Temple's inequality by Wick ordering in two dimensions

(a) A particle in two dimensions has H = −∇² + V with V = x⁴/2 + x²y² + y⁴/10 (ħ²/2m = 1). E₀ is its lowest energy. Enclose E₀ from the mean and variance of H in a Gaussian.
(b) As in (a), with V = x⁴/2 + x²y² + y⁴/10 + x².
(c) As in (a), with V = x⁴/2 + x²y² + y⁴/10 + 4x².

Bounds are rounded outwards (lower ones down, upper ones up), and energy variances are rounded up. Gaps and percentages come from the rounded numbers as printed.

(a) The ground state is unchanged by every reversal of coordinates that keeps V; let E₁ be the next such level. With V₀ = 9x²/4 + y²,
  V − V₀ = (1/2)(x² + 2y²/5 − 9/4)² + (1/50)(y² − 5/2)² + 3x²y²/5 − 85/32
V₀'s first such excited state is the one that grows as y² times its Gaussian, at 3/2 + 1 + 2 + 2 = 13/2, so E₁ ≥ 13/2 − 85/32 > 19/5 = ρ. If E₁ ≥ ρ, then (H − E₀)(H − ρ) ≥ 0, so a state of mean energy η < ρ and variance σ² gives Temple's bounds η − σ²/(ρ − η) ≤ E₀ ≤ η.

If a Gaussian φ² gives x the variance α, the Wick powers :x²: = x² − α, :x³: = x³ − 3αx and :x⁴: = x⁴ − 6αx² + 3α² are orthogonal, with ⟨(:xⁿ:)²⟩ = n!αⁿ. Mixed powers are their products. In them, the constant term of Hφ/φ is η and the rest gives σ².

Take φ = e^(−x²/2 − y²/2), with variances (1/2, 1/2). Then
  Hφ/φ = x⁴/2 + x²y² + y⁴/10 − x² − y² + 2
    = (1/2):x⁴: + :x²y²: + (1/10):y⁴: + :x²: − (1/5):y²: + 17/10
  σ² = (1/2)²(3/2) + (1/4) + (1/10)²(3/2) + (1/2) + (1/5)²(1/2) ≤ 1.16
with 43% of that from :x²:. So η = 17/10 and E₀ ≥ 17/10 − 1.16/(19/5 − 17/10) = 241/210 > 1.147.

Take φ = e^(−7x²/10 − y²/2), with variances (5/14, 1/2). Then
  Hφ/φ = x⁴/2 + x²y² + y⁴/10 − 49x²/25 − y² + 12/5
    = (1/2):x⁴: + :x²y²: + (1/10):y⁴: − (68/175):x²: − (12/35):y²: + 403/245
  σ² = (1/2)²(1875/4802) + (25/196) + (1/10)²(3/2) + (68/175)²(25/98) + (12/35)²(1/2) ≤ 0.338
with 38% of that from :x²y²:. So η = 403/245 and E₀ ≥ 403/245 − 0.338/(19/5 − 403/245) > 1.488.

So 1.488 ≤ E₀ ≤ 1.645, a gap of 9.8% of the zero-point energy. Numerically (uncertified) E₀ ≈ 1.5988. On the same scale the lower bounds 1.147 and 1.488 miss it by 28% and 6.9%, and the upper bounds 1.700 and 1.645 by 6.3% and 2.9%.

(b) With V₀ = 9x²/4 + 9y²/16,
  V − V₀ = (1/2)(x² + 2y²/5 − 5/4)² + (1/50)(y² − 25/16)² + 3x²y²/5 − 425/512
V₀'s first such excited state is the one that grows as y² times its Gaussian, at 3/2 + 3/4 + 3/2 + 3/2 = 21/4, so E₁ ≥ 21/4 − 425/512 > 22/5 = ρ.

Take φ = e^(−x² − y²/2), with variances (1/4, 1/2). Then
  Hφ/φ = x⁴/2 + x²y² + y⁴/10 − 3x² − y² + 3
    = (1/2):x⁴: + :x²y²: + (1/10):y⁴: − (7/4):x²: − (9/20):y²: + 327/160
  σ² = (1/2)²(3/32) + (1/16) + (1/10)²(3/2) + (7/4)²(1/8) + (9/20)²(1/2) ≤ 0.585
with 65% of that from :x²:. So η = 327/160 and E₀ ≥ 327/160 − 0.585/(22/5 − 327/160) = 8331/4640 > 1.795.

Take φ = e^(−4x²/5 − y²/2), with variances (5/16, 1/2). Then
  Hφ/φ = x⁴/2 + x²y² + y⁴/10 − 39x²/25 − y² + 13/5
    = (1/2):x⁴: + :x²y²: + (1/10):y⁴: − (49/400):x²: − (31/80):y²: + 1019/512
  σ² = (1/2)²(1875/8192) + (25/256) + (1/10)²(3/2) + (49/400)²(25/128) + (31/80)²(1/2) ≤ 0.248
with 39% of that from :x²y²:. So η = 1019/512 and E₀ ≥ 1019/512 − 0.248/(22/5 − 1019/512) > 1.887.

So 1.887 ≤ E₀ ≤ 1.991, a gap of 5.3% of the zero-point energy. Numerically (uncertified) E₀ ≈ 1.9526. On the same scale the lower bounds 1.795 and 1.887 miss it by 8.1% and 3.4%, and the upper bounds 2.044 and 1.991 by 4.7% and 2.0%.

(c) With V₀ = 81x²/16 + 9y²/16,
  V − V₀ = (1/2)(x² + y²/3 − 17/16)² + (2/45)(y² − 75/32)² + 2x²y²/3 − 207/256
V₀'s first such excited state is the one that grows as y² times its Gaussian, at 9/4 + 3/4 + 3/2 + 3/2 = 6, so E₁ ≥ 6 − 207/256 > 51/10 = ρ.

Take φ = e^(−x² − y²/2), with variances (1/4, 1/2). Then
  Hφ/φ = x⁴/2 + x²y² + y⁴/10 − y² + 3
    = (1/2):x⁴: + :x²y²: + (1/10):y⁴: + (5/4):x²: − (9/20):y²: + 447/160
  σ² = (1/2)²(3/32) + (1/16) + (1/10)²(3/2) + (5/4)²(1/8) + (9/20)²(1/2) ≤ 0.398
with 49% of that from :x²:. So η = 447/160 and E₀ ≥ 447/160 − 0.398/(51/10 − 447/160) > 2.621.

Take φ = e^(−6x²/5 − 2y²/5), with variances (5/24, 5/8). Then
  Hφ/φ = x⁴/2 + x²y² + y⁴/10 − 44x²/25 − 16y²/25 + 16/5
    = (1/2):x⁴: + :x²y²: + (1/10):y⁴: − (51/100):x²: − (17/300):y²: + 659/240
  σ² = (1/2)²(625/13824) + (625/9216) + (1/10)²(1875/512) + (51/100)²(25/288) + (17/300)²(25/32) ≤ 0.141
with 48% of that from :x²y²:. So η = 659/240 and E₀ ≥ 659/240 − 0.141/(51/10 − 659/240) > 2.685.

So 2.685 ≤ E₀ ≤ 2.746, a gap of 2.2% of the zero-point energy. Numerically (uncertified) E₀ ≈ 2.7323. On the same scale the lower bounds 2.621 and 2.685 miss it by 4.1% and 1.7%, and the upper bounds 2.794 and 2.746 by 2.3% and 0.50%.